Two protons and four neutrons in the 0f7/2 shell with J = 0 and J = 1 pairing: bounds on the lowest T = 1 level

Two protons and four neutrons occupy one j = 7/2 orbit, a finite basis of 16 states, as in the simplest model of ⁴⁶Ti on a ⁴⁰Ca core. In MeV,
H = −n₀ − 0.5 n₁,
where n_J counts the pairs of angular momentum J = 0, …, 7 (isospin 1 for even J, 0 for odd). Bound E, the lowest of the 124 levels with isospin T = 1 and any total spin I.

After allowing for any numerical error, bounds are rounded outwards (lower ones down, upper ones up), and the certificate's collected terms down. Gaps and percentages come from the printed numbers.

⟨H⟩ depends only on the mean n_J ≥ 0, so minimizing it under any conditions that every state obeys bounds E from below. There are 6·5/2 = 15 pairs, so E ≥ 15·(−1) = −15. Written as a sum over pairs, T² fixes Y = n₀ + n₂ + n₄ + n₆ at T(T + 1)/2 + 3·6·4/8 = 10. These sum rules give −12.50, at n₀ = 10 and n₁ = 5.

The square of the rank-k multipole operator (k = 1, …, 7) can't be negative. Recoupled into pairs, it is G_k = 6 + 2 Σ R_k(J) n_J ≥ 0, with R_k(J) = −8(−1)^J{7/2 7/2 J; 7/2 7/2 k} (a 6j symbol). The isovector one (k ≥ 1) is G′_k = 18 + 2 (Σ_(J even) − 3 Σ_(J odd)) R_k(J) n_J ≥ 0. The SO(5) quasi-spin Casimir gives n₀ = [(6 − v)(16 − v)/4 + t(t + 1) − 2]/8 at seniority v and reduced isospin t. State counting allows (v, t) = (0, 0), (2, 1), (4, 2), (4, 1), (4, 0) and (6, 1), with n₀ = 11/4, 7/4, 5/4, 3/4, 1/2 and 0, so n₀ ≤ 11/4.

Of these 15 inequalities the minimum violates seven. Each step imposes the violated one that raises the bound most. Only the closest runners-up are named, and bounds come from the unrounded minima.
1. Imposing n₀ ≤ 11/4 gives E ≥ −5.25, at n₀ = 11/4, n₁ = 5 and n₂ = 29/4. In its place, G₃ (which was −20) would give −6.54, G₁ (which was −23) would give −7.67 and G₅ (which was −14) would give −7.75.
2. G′₇ = 18 − (12870 n₀ + 30030 n₁ + 6006 n₂ + 8190 n₃ + 910 n₄ + 630 n₅ + 30 n₆ + 6 n₇)/6435 is −17.6 there. Imposing G′₇ ≥ 0 gives E ≥ −4.09, at n₀ = 11/4, n₁ ≈ 2.67, n₆ = 29/4 and n₇ ≈ 2.33. In its place, G₁ (which was −21) would give −4.67 and G₃ (which was −6.4) would give no gain.
3. G₃ = 6 − (462 n₀ + 286 n₁ + 22 n₂ − 186 n₃ − 202 n₄ + 6 n₅ + 238 n₆ − 98 n₇)/231 is −9.29 there. Imposing G₃ ≥ 0 gives E ≥ −4.02, at n₀ = 11/4, n₁ ≈ 2.53, n₄ ≈ 4.75, n₆ ≈ 2.50 and n₇ ≈ 2.47. In its place, G₅ (which was −1.5) would give −4.07.
4. G₁ = 6 − (126 n₀ + 118 n₁ + 102 n₂ + 78 n₃ + 46 n₄ + 6 n₅ − 42 n₆ − 98 n₇)/63 is −2.2 there. Imposing G₁ ≥ 0 gives E ≥ −3.78, at n₀ = 11/4, n₁ ≈ 2.06, n₄ ≈ 4.34, n₆ ≈ 2.91 and n₇ ≈ 2.94. In its place, G₅ (which was −4.5) would give −3.83.
5. G₅ = 6 − (6006 n₀ + 286 n₁ − 3146 n₂ + 78 n₃ + 2678 n₄ − 2178 n₅ + 742 n₆ − 98 n₇)/3003 is −4.19 there. Imposing G₅ ≥ 0 gives E ≥ −3.39, at n₀ = 11/4, n₁ ≈ 1.28, n₂ = 145/64, n₄ = 163/64, n₆ = 39/16 and n₇ ≈ 3.72.
6. G′₁ = 18 − (126 n₀ − 354 n₁ + 102 n₂ − 234 n₃ + 46 n₄ − 18 n₅ − 42 n₆ + 294 n₇)/63 is −1.6 there. Imposing G′₁ ≥ 0 gives E ≥ −3.34, at n₀ = 166/63, n₁ ≈ 1.39, n₂ ≈ 2.17, n₄ ≈ 2.64, n₆ ≈ 2.56 and n₇ ≈ 3.61.
Now all 15 hold, and n₀ ≤ 11/4 and G′₇ are no longer tight. For a certificate, subtract the conditions with rounded multipliers, collect terms, and give all 15 pairs the lowest coefficient:
H ≥ H − 0.1964 G₃ − 0.1487 G₁ − 0.1824 G₅ − 0.03497 G′₁ − 0.2824 (Y − 10)
≥ −0.9705 − 0.1575 n₀ − 0.1575 n₁ − 0.1575 n₂ − 0.0992 n₃ − 0.1574 n₄ − 0.1231 n₅ − 0.1575 n₆ − 0.1574 n₇
≥ −0.9705 − 15·0.1575 ≥ −3.34.
Leaving out one group at a time, the linear program falls to −4.09 without the odd-rank G_k and to −3.39 without the G′_k, and can spare seniority or the even-rank G_k.

Trial states in this sector bound E from above. The one of seniority 0, with n_J ≈ 2.75, 0.42, 1.34, 0.97, 2.42, 1.53, 3.49, 2.08, gives E ≤ −2.95. The best T = 1 vector in 166 determinants (10 ms), with n_J ≈ 2.71, 0.58, 1.48, 0.73, 2.51, 1.40, 3.30, 2.29, gives E ≤ −2.996. The best vector's excess of 0.344 MeV over −3.34 comes from the certificate's terms (multiplier times value in the unrounded state), led by 0.03497·6.25 for G′₁ (64%), 0.0344·1.40 for n₅ (14%), 0.0583·0.733 for n₃ (12%), 0.1824·0.0895 for G₅ (5%) and 0.1964·0.0519 for G₃ (3%). The other 2% is rounding and smaller terms.

For O of the form a†a†a† (T1) or a†a†a (T2), the three-body terms of O†O + OO† ≥ 0 cancel, which leaves 37 matrix conditions on the n_J, of size ≤ 8. Step 6 violates 13, above all T2 at rank 3/2 and isospin 1/2. That one implies −56 n₀ − 91 n₁ + 107 n₂ + 62 n₃ − 4 n₄ + 135 n₅ − 18 n₆ − 15 n₇ ≥ 0, where step 6 has −153, and this cut alone gives −3.23. With all 37, a minimum (uncertified) has n_J ≈ 2.69, 0.65, 1.55, 0.64, 2.54, 1.31, 3.22, 2.40.
conditions | E ≥ | gap | time
sum rules | −12.50 | 391% | <1 ms
linear program | −3.34 | 14% | 1 ms
+ T1 | −3.33 | 14% | 20 ms
+ T2 | −3.014 | 0.74% | 40 ms
Gaps to the upper bound are shares of the 2.431 MeV of binding below −0.565, the mean energy of all T = 1 states. So −3.014 ≤ E ≤ −2.996 MeV, with the lower bound from the T2 row, whose own certificate isn't printed.

For 6 nucleons, each isospin has its own value of Y, and so its own two lower bounds and upper bound:
T | levels | linear program | + T1, T2 | E ≤
0 | 90 | −3.06 | −2.65 | −2.39
1 | 124 | −3.34 | −3.02 | −2.99
2 | 38 | −2.15 | −1.85 | −1.44
3 | 4 | −1.50 | −1.50 | −1.49
This proves that T = 1 lies lowest, by at least 0.34 MeV.